The order of the 1s 2ℓ levels of charges −1, −1, +2 with masses 1, 1, ∞ in a plane

Particles 1, 2 and 3 have charges −1, −1, +2 and masses 1, 1, ∞, and move in a continuous plane, with 1/r potentials. The first two are identical, with spin ½. With ħ = 1,
H = p₁²/2 + p₂²/2 − 2/r₁ − 2/r₂ + 1/r₁₂,
where r₁ and r₂ are measured from particle 3.
Without the repulsion, the lowest ³S, the second ¹S, the lowest ³P and the lowest ¹P levels coincide, in the shell 1s 2ℓ. Here S means angular momentum 0 with even parity under reflection, and P angular momentum 1. The superscripts 1 and 3 mean symmetry and antisymmetry in the positions of 1 and 2. In all these sectors the continuum starts at E∞ = −8, the 1s energy of the pair (1, 3). Prove in which order the levels lie, by enclosing their binding energies B = E∞ − E.

Bounds and intervals are rounded outwards (lower ends down, upper ends up). So are the percentages, which come from the printed intervals.

First-order perturbation theory, which proves no order, starts from B = 0.8889 and raises the energies by these amounts:
level | direct repulsion | exchange | B
³S | 0.7815 | −0.0828 | 0.1902
¹S | 0.7815 | 0.0828 | 0.0246
³P | 0.9213 | −0.0690 | 0.0366
¹P | 0.9213 | 0.0690 | −0.1014
It suggests the energy order ³S < ³P < ¹S < ¹P.

A proof needs an upper bound on one level to fall below a lower bound on another. Bazley's projection replaces 1/r₁₂ by the inverse of the matrix of r₁₂ on j hydrogenic states, which by Cauchy–Schwarz lowers every level. It bounds B for each level and for the next one of its sector:
level | j | B ≤ | next level's B ≤ | exponents of r₁, r₂ in its trial function
³S | 5 | 0.3227 | 0.1010 | (4, 1.1) (4.6, 4.6)
¹S | 7 | 0.3083 | 0.0980 | (4, 1.1) (6, 6)
³P | 5 | 0.2503 | 0.0870 | (4, 1.1) (4.6, 4.6)
¹P | 5 | 0.2400 | 0.0850 | (4, 1.1) (4.6, 4.6)

With ρ the bound on the next level, Temple's inequality E ≥ ⟨H⟩ − σ²/(ρ − ⟨H⟩) turns a function of small variance σ² into a lower bound, and Lehmann's method picks the best one. Rayleigh–Ritz gives the upper bound. The functions are those exponentials times angular factors and polynomials of degree up to Ω in r₁, r₂, r₁₂, with exact cusps. Some exponents were tuned beforehand with dozens of terms, which the times leave out. Brackets give the best interval for B so far, Bazley's bound included. A level is refined, up to Ω = 11 or 380 terms, only while its interval overlaps another's, and otherwise keeps its last one.
Ω = 2 (up to 5 terms, 0.07 s): ³S [0.2845, 0.3227], ¹S [0, 0.3083], ³P [0.2139, 0.2503], ¹P [0.203, 0.240]. In energy, this puts ³S below ³P and ¹P.
Ω = 3 (up to 15 terms, 0.2 s): ³S [0.2944, 0.3227], ¹S [0.2419, 0.3083], ³P [0.2246, 0.2503], ¹P [0.2105, 0.2400]. In energy, this puts ¹S below ¹P.
Ω = 4 (up to 37 terms, 0.5 s): ³S [0.2959, 0.3000], ¹S [0.2484, 0.3083], ³P [0.2256, 0.2439], ¹P [0.2114, 0.2253]. In energy, this puts ¹S below ³P; ³P below ¹P.
Ω = 5 (up to 44 terms, 0.4 s): ³S [0.29596, 0.29615], ¹S [0.2504, 0.2624]. In energy, this puts ³S below ¹S.

So the energies obey ³S < ¹S < ³P < ¹P. Between neighbours whose order is proved, B falls by 11 to 16% from ³S to ¹S, 2.5 to 15% from ¹S to ³P and 0.13 to 14% from ³P to ¹P. First order misplaces ³P below ¹S.